Ground state of a quantum graph with one independent loop and eight Dirichlet ends

The wires are AB, AC, BC, BD, BE, DF, FG, GH, GI, HJ, IK, IL, LM, AO, CO, DO, FO, HO, LO, MO, MO of length 1. On each, the Hamiltonian is −d²/dx². At an end marked O, ψ = 0. At the vertices A to M, ψ is continuous and its outgoing slopes add up to zero. Bound the lowest level λ₁.

Bounds are rounded outwards (lower ones down, upper ones up), and the tabulated energies are rounded up. Gaps come from the printed bounds.

The total length is 21, and cutting BE, HJ or IK would isolate a part from O, so rearrangement onto an interval with one free end gives λ₁ ≥ π²/1764 ≥ 0.00559.

The torsion function w solves −w″ = 1. Its vertex values, named after the vertices, obey Σ(own − neighbour's)/ℓ = Σℓ/2, summed over a vertex's wires, of lengths ℓ:

6A − 2B − 2C = 3
−A + 4B − C − D − E = 2
−2A − 2B + 6C = 3
−2B + 6D − 2F = 3
−2B + 2E = 1
−2D + 6F − 2G = 3
−2F + 6G − 2H − 2I = 3
−2G + 6H − 2J = 3
−2G + 6I − 2K − 2L = 3
−2H + 2J = 1
−2I + 2K = 1
−2I + 6L − 2M = 3
−2L + 6M = 3

So (A, B, C, D, E, F, G, H, I, J, K, L, M) = (1587, 2160, 1587, 1616, 2498, 1674, 2392, 1872, 2616, 2210, 2954, 1488, 834)/676.

wire | ℓ | w, with x from the first end | maximum | ∫w | ∫w²
AB | 1 | 1587/676 + 911x/676 − x²/2 | 3.195 at B | 2.855 | 8.21
AC | 1 | 1587/676 + x/2 − x²/2 | 2.473 at x = 1/2 | 2.431 | 5.91
BC | 1 | 540/169 − 235x/676 − x²/2 | 3.195 at B | 2.855 | 8.21
BD | 1 | 540/169 − 103x/338 − x²/2 | 3.195 at B | 2.876 | 8.33
BE | 1 | 540/169 + x − x²/2 | 3.695 at E | 3.529 | 12.47
DF | 1 | 404/169 + 99x/169 − x²/2 | 2.562 at x = 99/169 | 2.517 | 6.34
FG | 1 | 837/338 + 264x/169 − x²/2 | 46/13 at G | 3.091 | 9.65
GH | 1 | 46/13 − 7x/26 − x²/2 | 46/13 at G | 3.237 | 10.53
GI | 1 | 46/13 + 281x/338 − x²/2 | 3.884 at x = 281/338 | 3.787 | 14.36
HJ | 1 | 36/13 + x − x²/2 | 85/26 at J | 121/39 | 9.65
IK | 1 | 654/169 + x − x²/2 | 4.370 at K | 4.203 | 17.69
IL | 1 | 654/169 − 395x/338 − x²/2 | 3.870 at I | 3.119 | 9.96
LM | 1 | 372/169 − 79x/169 − x²/2 | 2.201 at L | 1.801 | 3.32
AO | 1 | 1587/676 − 1249x/676 − x²/2 | 2.348 at A | 1.257 | 2.04
CO | 1 | 1587/676 − 1249x/676 − x²/2 | 2.348 at C | 1.257 | 2.04
DO | 1 | 404/169 − 639x/338 − x²/2 | 2.391 at D | 1.279 | 2.11
FO | 1 | 837/338 − 334x/169 − x²/2 | 2.476 at F | 1.321 | 2.26
HO | 1 | 36/13 − 59x/26 − x²/2 | 36/13 at H | 1.468 | 2.80
LO | 1 | 372/169 − 575x/338 − x²/2 | 2.201 at L | 1.184 | 1.81
MO | 1 | 417/338 − 124x/169 − x²/2 | 1.234 at M | 0.700 | 0.62
MO | 1 | 417/338 − 124x/169 − x²/2 | 1.234 at M | 0.700 | 0.62

For a positive function, the least value of −w″/w is a lower bound (Barta), so λ₁ ≥ 1/max w ≥ 0.2288. As a trial state, w gives λ₁ ≤ ∫w/∫w² ≈ 48.57/138.9, at most 0.3497.

Grounding one more vertex (ψ = 0 there) gives a lowest level of at most λ₂. The new torsion function peaks at 4.300 for A, 4.207 for B, 4.300 for C, 4.054 for D, 4.298 for E, 3.561 for F, 89/26 for G, 3.589 for H, 3.555 for I, 3.967 for J, 3.621 for K, 51/14 for L and 4.025 for M. With G grounded it has A = 115/52, B = 38/13, C = 115/52, D = 24/13, E = 89/26, F = 29/26, H = 1, I = 22/13, J = 3/2, K = 57/26, L = 18/13, M = 25/26 and peaks at E, so Barta gives λ₂ ≥ 0.292.

With more digits, the energy of w is 48.570/138.92 ≈ 0.3496, and its variance is 21/138.92 − 0.3496² ≈ 0.0289. Temple's inequality needs λ₂ above that energy, so 0.292 is of no use with w. Each further step solves −v″ = w and replaces w by v. The table gives its energy and variance, and Temple's bound both with λ₂ ≥ 0.292 and with λ₂ ≥ 0.432, which an exact count of levels proves.

step | upper | variance | lower, with 0.292 | with 0.432 | smaller gap/upper | time so far
1 | 0.3497 | 0.0289 | no bound | no bound | – | <1 ms
2 | 0.33825 | 0.000803 | no bound | 0.3296 | 2.6% | 3 ms
3 | 0.3365 | 0.00023 | no bound | 0.3340 | 0.74% | 6 ms
4 | 0.3356 | 0.00013 | no bound | 0.3342 | 0.42% | 9 ms

With the bound on λ₂ at 1.29 times the last energy, this converges slowly. On a wire of length ℓ, a solution of energy k² is fixed by its end values, which allows an exact count. The number of levels below k² is Σ⌊kℓ/π⌋ plus the number of negative Gaussian pivots of the vertex matrix with diagonal Σ cot kℓ and off-diagonals −1/sin kℓ.

Here every kℓ is below π, so only the pivots count.

k | pivots, A to M | count
0.5781 | 4.60, 5.40, 2.66, 3.70, 0.410, 3.20, 3.55, 3.66, 3.41, 0.551, 0.435, 0.730, 0.0098 | 0
0.5782 | 4.60, 5.40, 2.66, 3.69, 0.409, 3.20, 3.55, 3.65, 3.41, 0.551, 0.434, 0.725, −0.024 | 1

The count alone gives 0.33419 ≤ λ₁ ≤ 0.33432. The iteration's best lower bound is sharper, so in all 0.3342 ≤ λ₁ ≤ 0.33432.